A ladder of bounds on the lowest ¹Σ⁺, ³Σ⁺ and ³Π levels of BeHe₂⁶⁺ (line, R = 0.6 bohr)

Two electrons move in the continuum around fixed nuclei: Be, He(1) and He(2) lie on a line in that order, with spacing R, where R = 0.6. In atomic units Ĥ = h₁ + h₂ + 1/r₁₂, with h = −∇²/2 − 4/r_Be − 2/r_He(1) − 2/r_He(2). Energies omit the nuclear repulsion, 4/0.6 + 8/0.6 + 8/1.2 ≈ 26.667. The point group is C∞v, of whose rotations about the z axis only multiples of 45° are used to sort the states. In each of the sectors ¹Σ⁺ (totally symmetric), ³Σ⁺ and ³Π (transforming like x), the levels are E₀ ≤ E₁ ≤ …, with each multiplet counted once. Enclose E₀.

Bounds are rounded outwards (lower ones and ρ down, upper ones up). Percentage gaps come from the printed numbers.

The simplest bound unites the centres. With the hydrogen-like g_A = −∇²/2 − 8/r_A, h = (1/2)g_Be + (1/4)g_He(1) + (1/4)g_He(2), so dropping the repulsion and filling each g's shells gives at least −64 for singlets (1s²) and −40 for triplets (1s 2s). The states of h below −1.51 are counted by the eigenvalues above 1 of its Birman–Schwinger kernel. Expanding that in 1950 Sturmians, with a bound on the rest, shows that eigenvalue number 31 is at most 0.98, so there are only 30: 10×σ + 6×π + 3×δ + φ. Gaussian orbitals |i⟩ approximate those, and 3×σ + 2×π more allow for correlation. Bounds on their residuals prove h ≥ Σ eᵢ|i⟩⟨i| − 1.51(1 − P), where P projects on all 37. These are the main ones used below, with their radius about the centre of charge, their mean inverse distance from each kind of centre (which shows where they sit) and their e:

orbital | √⟨r²⟩ | ⟨1/r_Be⟩ | ⟨1/r_He(1)⟩ | ⟨1/r_He(2)⟩ | e
1σ | 0.541 | 3.74 | 2.08 | 0.99 | −13.388
2σ | 0.720 | 1.69 | 2.23 | 2.09 | −8.920
1π | 0.963 | 1.27 | 1.29 | 0.94 | −5.735
3σ | 1.16 | 1.17 | 1.49 | 1.39 | −5.156
4σ | 1.3 | 1.24 | 0.96 | 1.04 | −4.478
2π | 1.4 | 0.87 | 0.87 | 0.90 | −3.605
5σ | 1.7 | 0.81 | 0.85 | 0.80 | −3.584
3π | 2.1 | 0.66 | 0.67 | 0.55 | −2.857
4π | 2.3 | 0.53 | 0.53 | 0.55 | −2.075

¹Σ⁺ has 13·14/2 (σ⊗σ) + 8·9/2 (π⊗π) + 3·4/2 (δ⊗δ) + 1·2/2 (φ⊗φ) = 134 configurations. ³Σ⁺ has 13·12/2 (σ⊗σ) + 8·7/2 (π⊗π) + 3·2/2 (δ⊗δ) = 109 configurations. ³Π has 13·8 (σ⊗π) + 8·3 (π⊗δ) + 3·1 (δ⊗φ) = 131 configurations. Without repulsion a configuration has its bare energy, the sum of its e. A state with an electron outside P is only known to lie above −13.388 − 1.51 = −14.898, a ceiling on every bound from these orbitals. Bazley's projection restores part of the repulsion: by Cauchy–Schwarz, 1/r₁₂ is at least the operator that is (Q r₁₂ Q)⁻¹ on a set Q of configurations and 0 elsewhere, so that replacement lowers every level.

Alone in Q, a configuration is lifted by 1/⟨r₁₂⟩, which is less than its true ⟨1/r₁₂⟩, while the others stay at their bare energies. The lowest few are:

sector | configuration | bare | ⟨r₁₂⟩ | bare + 1/⟨r₁₂⟩ | ⟨1/r₁₂⟩
¹Σ⁺ | (1σ)² | −13.388 − 13.388 = −26.776 | 0.5664 | −25.01 | 2.39
¹Σ⁺ | 1σ 2σ | −13.388 − 8.920 = −22.308 | 0.8119 | −21.08 | 1.76
¹Σ⁺ | 1σ 3σ | −13.388 − 5.156 = −18.544 | 1.162 | −17.68 | 1.27
¹Σ⁺ | 1σ 4σ | −13.388 − 4.478 = −17.866 | 1.262 | −17.07 | 1.10
³Σ⁺ | 1σ 2σ | −13.388 − 8.920 = −22.308 | 0.9989 | −21.31 | 1.16
³Σ⁺ | 1σ 3σ | −13.388 − 5.156 = −18.544 | 1.215 | −17.72 | 1.01
³Σ⁺ | 1σ 4σ | −13.388 − 4.478 = −17.866 | 1.280 | −17.08 | 0.919
³Σ⁺ | 1σ 5σ | −13.388 − 3.584 = −16.972 | 1.637 | −16.36 | 0.736
³Π | 1σ 1π | −13.388 − 5.735 = −19.123 | 1.043 | −18.16 | 1.13
³Π | 1σ 2π | −13.388 − 3.605 = −16.993 | 1.448 | −16.30 | 0.828
³Π | 1σ 3π | −13.388 − 2.857 = −16.245 | 1.991 | −15.74 | 0.623
³Π | 1σ 4π | −13.388 − 2.075 = −15.463 | 2.239 | −15.02 | 0.526

With Q made of all configurations of the lowest orbitals (41 s in all), each sector's first two levels are bounded as follows:

orbitals | size of Q in ¹Σ⁺ | E₀ ≥ | E₁ ≥ | size of Q in ³Σ⁺ | E₀ ≥ | E₁ ≥ | size of Q in ³Π | E₀ ≥ | E₁ ≥
1 | 1 | −25.011 | −22.308 | 0 | −22.308 | −18.544 | 0 | −19.123 | −16.993
2 | 3 | −24.948 | −21.001 | 1 | −21.307 | −18.544 | 0 | −19.123 | −16.993
4 | 4 | −24.937 | −21.000 | 1 | −21.307 | −18.544 | 2 | −18.164 | −16.993
5 | 7 | −24.916 | −20.952 | 3 | −21.261 | −17.866 | 3 | −18.159 | −16.993
8 | 13 | −24.882 | −20.914 | 7 | −21.254 | −17.688 | 8 | −18.140 | −16.288
13 | 22 | −24.872 | −20.898 | 13 | −21.247 | −17.676 | 18 | −18.115 | −16.286
18 | 47 | −24.858 | −20.883 | 34 | −21.240 | −17.651 | 36 | −18.112 | −16.279
30 | 83 | −24.850 | −20.876 | 63 | −21.236 | −17.642 | 81 | −18.102 | −16.258
33 | 101 | −24.802 | −20.821 | 79 | −21.228 | −17.635 | 101 | −18.095 | −16.231
37 | 134 | −24.707 | −20.786 | 109 | −21.202 | −17.592 | 131 | −18.060 | −16.227

For a normalized ψ of K symmetrized correlated Gaussians, λ = ⟨Ĥ⟩ is an upper bound and r = (Ĥ − λ)ψ is the residual. If λ < ρ ≤ E₁, then (Ĥ − E₀)(Ĥ − ρ) ≥ 0, which gives Temple's E₀ ≥ λ − ‖r‖²/(ρ − λ). Even with half its kinetic energy, h is certified to stay above −23. So with T the electrons' kinetic energy and any s > 0, Ĥ + c ≥ (T + s)/2 for c = 46 + s/2. Dividing the product by Ĥ + c discounts the residual's short wavelengths, and gives the weighted bound E₀ ≥ λ − μ(ρ + c)/(ρ − λ) for a certified μ ≥ 2⟨r|(T + s)⁻¹|r⟩. Both norms are rounded up far enough to cover the rounding of λ.

¹Σ⁺ has ρ = −20.786, s = 10 and c = 51:

K | λ | ‖r‖² | μ | Temple's bound | weighted bound | seconds
4 | −24.255 | 82.9 | 0.424 | −48.2 | −27.948 | 0.3
8 | −24.432 | 46.6 | 0.180 | −37.3 | −25.924 | 0.5
16 | −24.499 | 32.0 | 0.0388 | −33.12 | −24.815 | 1.1
32 | −24.5131 | 18.7 | 0.00698 | −29.54 | −24.5697 | 2.6
64 | −24.51554 | 6.28 | 0.000762 | −26.20 | −24.52172 | 5.9
128 | −24.515812 | 2.67 | 5.78×10⁻⁵ | −25.232 | −24.516281 | 16
256 | −24.5158310 | 1.12 | 5.97×10⁻⁶ | −24.817 | −24.5158794 | 54

In the last row ρ − λ = 3.7298310, so the weighted bound subtracts 5.97×10⁻⁶·30.214/3.7298310 ≤ 0.0000484.

³Σ⁺ has ρ = −17.592, s = 10 and c = 51:

K | λ | ‖r‖² | μ | Temple's bound | weighted bound | seconds
4 | −20.781 | 90.8 | 0.702 | −49.3 | −28.136 | 0.2
8 | −21.043 | 51.2 | 0.218 | −35.9 | −23.154 | 0.5
16 | −21.138 | 32.1 | 0.0584 | −30.20 | −21.689 | 1.0
32 | −21.161 | 18.2 | 0.0108 | −26.27 | −21.263 | 2.0
64 | −21.1654 | 6.43 | 0.00129 | −22.97 | −21.1775 | 5.2
128 | −21.16586 | 2.74 | 0.000126 | −21.933 | −21.16704 | 14
256 | −21.165903 | 0.968 | 1.18×10⁻⁵ | −21.437 | −21.166014 | 47

In the last row ρ − λ = 3.573903, so the weighted bound subtracts 1.18×10⁻⁵·33.408/3.573903 ≤ 0.000111.

³Π has ρ = −16.227, s = 10 and c = 51 (its Gaussians also reach ³Φ, which Bazley's bound puts above −14.898):

K | λ | ‖r‖² | μ | Temple's bound | weighted bound | seconds
4 | −17.804 | 52.5 | 0.311 | −51.1 | −24.662 | 0.4
8 | −17.961 | 32.7 | 0.113 | −36.9 | −20.228 | 0.8
16 | −18.011 | 19.7 | 0.0254 | −29.1 | −18.507 | 1.7
32 | −18.0223 | 9.54 | 0.00491 | −23.34 | −18.1175 | 3.7
64 | −18.0243 | 3.75 | 0.000885 | −20.12 | −18.0415 | 8.7
128 | −18.02459 | 1.62 | 0.000181 | −18.926 | −18.02810 | 22
256 | −18.024656 | 1.35 | 3.70×10⁻⁵ | −18.776 | −18.025372 | 80

In the last row ρ − λ = 1.797656, so the weighted bound subtracts 3.70×10⁻⁵·34.773/1.797656 ≤ 0.000716.

Here are the lower bounds together. In brackets is each one's gap to the best upper bound, relative to the ionization energy (the ion's ground energy, from a separate trial function, less this level's upper bound: −13.376 + 24.515 = 11.139 for ¹Σ⁺, −13.376 + 21.165 = 7.789 for ³Σ⁺, −13.376 + 18.024 = 4.648 for ³Π).

method | ¹Σ⁺ | ³Σ⁺ | ³Π
united centres | −64 (354%) | −40 (242%) | −40 (473%)
bare | −26.776 (20%) | −22.308 (15%) | −19.123 (24%)
Bazley, one configuration | −25.011 (4.4%) | −21.307 (1.8%) | −18.165 (3.0%)
Bazley, 37 orbitals | −24.707 (1.7%) | −21.202 (0.46%) | −18.060 (0.76%)
Temple | −24.817 (2.7%) | −21.437 (3.5%) | −18.776 (16%)
weighted | −24.5158794 (0.00043%) | −21.166014 (0.0014%) | −18.025372 (0.015%)
E₀ ∈ | [−24.5158794, −24.5158310] | [−21.166014, −21.165903] | [−18.025372, −18.024656]

³Σ⁺ − ¹Σ⁺ is in [3.3498170, 3.3499764], and the first row whose bound on ³Σ⁺ proves that order is "bare". ³Π − ¹Σ⁺ is in [6.4904590, 6.4912234], and the first row whose bound on ³Π proves that order is "bare". Adding at least 26.666 for the centres puts ¹Σ⁺ above 2.150, at least 15.747 above separated ground-state Be²⁺ + He²⁺ + He²⁺ (at most −(4 − 5/16)² ≤ −13.597, by a screened 1s² trial function). Adding at least 26.666 for the centres puts ³Σ⁺ above 5.499, at least 15.499 above separated ground-state Be³⁺ + He⁺ + He²⁺ (−8 − 2 = −10). The lowest triplet is ³Σ⁺, as the same methods give ³Π ≥ −18.025372, ³Δ ≥ −15.866 and at least −14.898 in every other sector. The last trial functions have these means, which are not bounds (Σ runs over the electrons, and equivalent centres are averaged):

state | kinetic energy | r₁₂ | 1/r₁₂ | Σ1/r_Be | Σ1/r_He(1) | Σ1/r_He(2)
¹Σ⁺ | 13.492 | 0.639 | 2.088 | 6.852 | 4.250 | 2.093
³Σ⁺ | 13.648 | 1.05 | 1.098 | 5.326 | 4.159 | 3.145
³Π | 10.780 | 1.13 | 1.043 | 4.855 | 3.287 | 1.926